Slowest relaxation of a stirred mixture of 3 species

N particles react by
2A ⇌ B + C, k = 9 forward, 1 back
A + B ⇌ 2B, k = 3 forward, 1 back
A + B ⇌ 2C, k = 3 forward, 1 back
A + C ⇌ B + C, k = 3 forward, 1 back
A + C ⇌ 2C, k = 3 forward, 1 back
2B ⇌ B + C, k = 1 forward, 1 back
at rates k·nn′/N, or k·n(n − 1)/N for like reactants. Bound the master equation's least nonzero decay rate Δ, over all compositions, as N → ∞.

All bounds are rounded outwards (lower ones down, upper ones up). The percentage width comes from the printed bounds.

Write dp/dt = −Hp/N. Detailed balance holds at A:B:C = 1:3:3, so H is similar to a sum of positive terms hᵢⱼ, one for each pair of particles. Two particles: H = [[18,0,0,0,−1,0], [0,6,0,−2,0,−2], [0,0,6,0,−1,−2], [0,−3,0,4,−1,0], [−18,0,−3,−2,3,0], [0,−3,−3,0,0,4]] on AA,AB,AC,BB,BC,CC. So a pair term has norm at most 19.142.

Upper bounds. The fractions obey a′ = −18a² − 6ab − 6ac + b² + 3bc + 2c², b′ = 9a² + 3ac − 2b² − bc + c², c′ = 9a² + 6ab + 3ac + b² − 2bc − 3c². Near an equilibrium, linear observables are eigenfunctions up to an error of order 1/√N, so each nonzero eigenvalue x of the linearized dynamics is at least Δ. Its matrix is minus the Jacobian. For example, by composition A:B:C,
1:3:3 has [[72,−9,−15], [−27,15,−6], [−45,−6,21]]/7, x(7x² − 108x + 279) = 0, so Δ ≤ (54 − 3√107)/7 ≤ 3.28111.

Lower bounds. H² sums products of pair terms that coincide (≥ 0), share one particle (T) or are disjoint (R ≥ 0). If T + tR ≥ κH for n particles and some fixed t, averaging over the n-subsets of N particles gives T + tR(n − 3)/(N − 3) ≥ κH(N − 2)/(n − 2). For large N the left side is at most H², so Δ ≥ κ/(n − 2). For n = 3, κ is the least generalized eigenvalue away from the zero mode. On the class of connected states on which H acts:
AAA,AAB,AAC,ABB,ABC,ACC,BBB,BBC,BCC,CCC: H = [[54,0,0,0,−1,0,0,0,0,0], [0,30,0,−2,0,−2,0,−2,0,0], [0,0,30,0,−1,−2,0,0,−2,0], [0,−6,0,16,−1,0,−6,0,−2,0], [−54,0,−6,−2,15,0,0,−4,−2,−6], [0,−6,−6,0,0,16,0,0,−2,−6], [0,0,0,−6,0,0,12,−2,0,0], [0,−18,0,0,−6,0,−6,10,−2,0], [0,0,−18,−6,−3,−6,0,−2,10,0], [0,0,0,0,−3,−6,0,0,0,12]], T = [[1944,0,0,0,−48,0,0,4,2,6], [0,522,0,−72,9,−72,18,−38,12,12], [0,0,522,12,−30,−66,0,6,−32,18], [0,−216,36,198,−24,18,−108,28,−30,6], [−2592,54,−180,−48,210,42,30,−58,−10,−102], [0,−216,−198,18,21,210,0,14,−22,−108], [0,54,0,−108,15,0,120,−30,10,0], [324,−342,54,84,−87,42,−90,88,−20,18], [162,108,−288,−90,−15,−66,30,−20,78,36], [162,36,54,6,−51,−108,0,6,12,114]], κ = 2.648
So Δ ≥ 2.64.

Lower bounds on Δ as n grows. Knabe's version uses only the n-particle gap ε and the pair term's norm, and the other columns are κ/(n − 2):
n | largest matrix | gap ε of H ≥ | Knabe (ε − 19.142)/(n − 2) | t = 0 | t = 1 | t = 100 | seconds
3 | 10 | 6.403 | none | 2.64 | 2.64 | 2.64 | 0.03
4 | 15 | 9.722 | none | 2.84 | 2.97 | 3.269 | 0.03
5 | 21 | 13.01 | none | 2.94 | 3.07 | 3.2755 | 0.03
7 | 36 | 19.58 | 0.0876 | 3.04 | 3.15 | 3.2783 | 0.03
10 | 66 | 29.43 | 1.286 | 3.11 | 3.204 | 3.2795 | 0.04
15 | 136 | 45.84 | 2.05 | 3.17 | 3.233 | 3.28021 | 0.1
25 | 351 | 78.65 | 2.58 | 3.219 | 3.254 | 3.28058 | 0.7

So 3.28058 ≤ Δ ≤ 3.28111, a width of 0.016% of the upper bound. A worst state (uncertified) at n = 25, t = 100 has mean composition 14:43:43%, against 14:43:43% for the best equilibrium above.